Two protons and five neutrons in the 0g9/2 shell with a delta force: bounds on the lowest I = 5/2, T = 3/2 level

Two protons and five neutrons occupy one j = 9/2 orbit, a finite basis of 20 states, as in the simplest model of ⁸⁷Mo on a ⁸⁰Zr core. In MeV,
H = −2 n₀ − 2.06 n₁ − 0.48 n₂ − 0.9 n₃ − 0.25 n₄ − 0.73 n₅ − 0.15 n₆ − 0.8 n₇ − 0.08 n₈ − 1.45 n₉,
where n_J counts the pairs of angular momentum J = 0, …, 9 (isospin 1 for even J, 0 for odd). The pair energies are those of an attractive contact force whose spin-triplet strength is 2 times its singlet strength, scaled and rounded. Bound E, the lowest of the 35 levels with total spin I = 5/2 and isospin T = 3/2.

Bounds are rounded outwards (lower ones down, upper ones up), and the certificate's collected terms down. Gaps and percentages come from the printed numbers.

⟨H⟩ depends only on the mean n_J ≥ 0, so minimizing it under any conditions that every state obeys bounds E from below. There are 7·6/2 = 21 pairs, so E ≥ 21·(−2.06) = −43.26. Written as a sum over pairs, T² fixes Y = n₀ + n₂ + n₄ + n₆ + n₈ at T(T + 1)/2 + 3·7·5/8 = 15. Likewise I² fixes X = 2 n₁ + 6 n₂ + 12 n₃ + 20 n₄ + 30 n₅ + 42 n₆ + 56 n₇ + 72 n₈ + 90 n₉ at I(I + 1) + 7·5·j(j + 1) = 35/4 + 3465/4 = 875. These sum rules give −29.77, at n₀ = 745/72, n₈ = 335/72 and n₉ = 6.

The square of the rank-k multipole operator (k = 2, …, 9) can't be negative. Recoupled into pairs, it is G_k = 7 + 2 Σ R_k(J) n_J ≥ 0, with R_k(J) = −10(−1)^J{9/2 9/2 J; 9/2 9/2 k} (a 6j symbol). The isovector one (k ≥ 1) is G′_k = 21 + 2 (Σ_(J even) − 3 Σ_(J odd)) R_k(J) n_J ≥ 0. The SO(5) quasi-spin Casimir gives n₀ = [(7 − v)(19 − v)/4 + t(t + 1) − 15/4]/10 at seniority v and reduced isospin t. State counting allows (v, t) = (3, 3/2), (3, 1/2), (5, 5/2), (5, 3/2), (5, 1/2) and (7, 3/2), with n₀ = 8/5, 13/10, 6/5, 7/10, 2/5 and 0, so n₀ ≤ 8/5.

Of these 18 inequalities the minimum violates eight. Each step imposes the violated one that raises the bound most. Only the closest runners-up are named, and bounds come from the unrounded minima.
1. Imposing n₀ ≤ 8/5 gives E ≥ −17.25, at n₀ = 8/5, n₁ = 6, n₂ ≈ 1.54 and n₈ ≈ 11.86. In its place, G₅ (which was −15) would give −21.22, G₇ (which was −14) would give −23.05 and G₃ (which was −15) would give −23.67.
2. G₃ = 7 − (6006 n₀ + 4550 n₁ + 2093 n₂ − 555 n₃ − 2429 n₄ − 2709 n₅ − 1120 n₆ + 1568 n₇ + 2940 n₈ − 1764 n₉)/3003 is −18.0 there. Imposing G₃ ≥ 0 gives E ≥ −16.51, at n₀ = 8/5, n₂ ≈ 8.39, n₆ ≈ 2.54, n₈ ≈ 2.47 and n₉ = 6. In its place, G′₉ (which was −13) would give −16.96, G₅ (which was −5.7) would give −17.06 and G′₂ (which was −9.7) would give −17.08.
3. G′₁ = 21 − (198 n₀ − 570 n₁ + 174 n₂ − 450 n₃ + 118 n₄ − 234 n₅ + 30 n₆ + 78 n₇ − 90 n₈ + 486 n₉)/99 is −24.9 there. Imposing G′₁ ≥ 0 gives E ≥ −16.25, at n₀ = 8/5, n₁ ≈ 1.7521, n₂ ≈ 4.4407, n₆ ≈ 6.0843, n₈ ≈ 2.8750 and n₉ ≈ 4.2479. In its place, G₉ (which was −5.4) would give −16.31.
4. G′₂ = 21 + (66 n₀ − 174 n₁ + 43 n₂ − 69 n₃ + n₄ + 57 n₅ − 32 n₆ + 96 n₇ − 12 n₈ − 108 n₉)/33 is −0.10 there. Imposing G′₂ ≥ 0 gives E ≥ −16.25, at n₀ = 8/5, n₁ ≈ 1.75, n₂ ≈ 4.42, n₄ ≈ 0.121, n₆ ≈ 5.93, n₈ ≈ 2.93 and n₉ ≈ 4.25.
Now all 18 hold. For a certificate, subtract the conditions with rounded multipliers, collect terms, and give all 21 pairs the lowest coefficient:
H ≥ H − 1.36 (8/5 − n₀) − 0.0942 G₃ − 0.01178 G′₁ − 0.002538 G′₂ − 1.551 (Y − 15) − 0.006051 (X − 875)
≥ 25.4235 − 1.9842 n₀ − 1.9839 n₁ − 1.9843 n₂ − 1.0383 n₃ − 1.9843 n₄ − 1.0288 n₅ − 1.9843 n₆ − 1.0878 n₇ − 1.9843 n₈ − 1.9838 n₉
≥ 25.4235 − 21·1.9843 ≥ −16.25.
Leaving out one group at a time, the linear program falls to −17.40 without seniority, to −16.96 without the odd-rank G_k and to −16.31 without the G′_k, and can spare the even-rank G_k.

Trial states in this sector bound E from above. One of greatest G₂, with n_J ≈ 0.80, 0.63, 3.82, 1.31, 3.25, 0.52, 2.23, 0.32, 4.90, 3.22, gives E ≤ −12.74. The best I = 5/2, T = 3/2 vector in 665 determinants (0.1 s), with n_J ≈ 1.36, 0.65, 2.50, 0.87, 3.87, 0.84, 2.68, 0.74, 4.59, 2.90, gives E ≤ −13.18. The best vector's excess of 3.07 MeV over −16.25 comes from the certificate's terms (multiplier times value in the unrounded state), led by 0.946·0.869 for n₃ (27%), 0.9555·0.838 for n₅ (26%), 0.8965·0.743 for n₇ (22%), 1.36·0.242 for (8/5 − n₀) (11%) and 0.0942·3.41 for G₃ (10%).

For O of the form a†a†a† (T1) or a†a†a (T2), the three-body terms of O†O + OO† ≥ 0 cancel, which leaves 49 matrix conditions on the n_J, of size ≤ 10. Step 4 violates 17, above all T2 at rank 5/2 and isospin 1/2. That one implies 46 n₀ − 56 n₁ + 21 n₂ − 33 n₃ + 48 n₄ + 99 n₅ − 19 n₆ + 83 n₇ − 4 n₈ − 26 n₉ ≥ 0, where step 4 has −161, and this cut alone gives −16.24. With all 49, a minimum (uncertified) has n_J ≈ 1.60, 1.55, 2.80, 0.24, 3.18, 0.36, 2.83, 0.53, 4.59, 3.32.
conditions | E ≥ | gap | time
sum rules | −29.77 | 501% | <1 ms
linear program | −16.25 | 93% | 3 ms
+ T1 | −16.25 | 93% | 30 ms
+ T2 | −15.05 | 56% | 90 ms
Gaps to the upper bound are shares of the 3.31 MeV of binding below −9.87, the mean energy of all T = 3/2 states. So −15.05 ≤ E ≤ −13.18 MeV, with the lower bound from the T2 row, whose own certificate isn't printed.

Nearby spins have these numbers of levels, two lower bounds and upper bound.
I | levels | linear program | + T1, T2 | E ≤
1/2 | 13 | −15.89 | −14.72 | −12.63
3/2 | 24 | −16.28 | −15.08 | −12.69
5/2 | 35 | −16.25 | −15.05 | −13.18
7/2 | 43 | −16.21 | −15.00 | −13.47
9/2 | 49 | −17.24 | −15.36 | −14.16
11/2 | 52 | −16.08 | −14.85 | −13.09
13/2 | 54 | −16.01 | −14.74 | −13.21
15/2 | 51 | −15.91 | −14.62 | −12.72
The lowest T = 3/2 level lies at or below −14.16. Run on all 21 possible spins, listed or not, the linear program leaves I ≤ 25/2 for it, the least bound among the rest being −13.89 at I = 27/2. Adding T1 and T2 leaves I ≤ 17/2, the least bound among the rest being −14.13 at I = 21/2.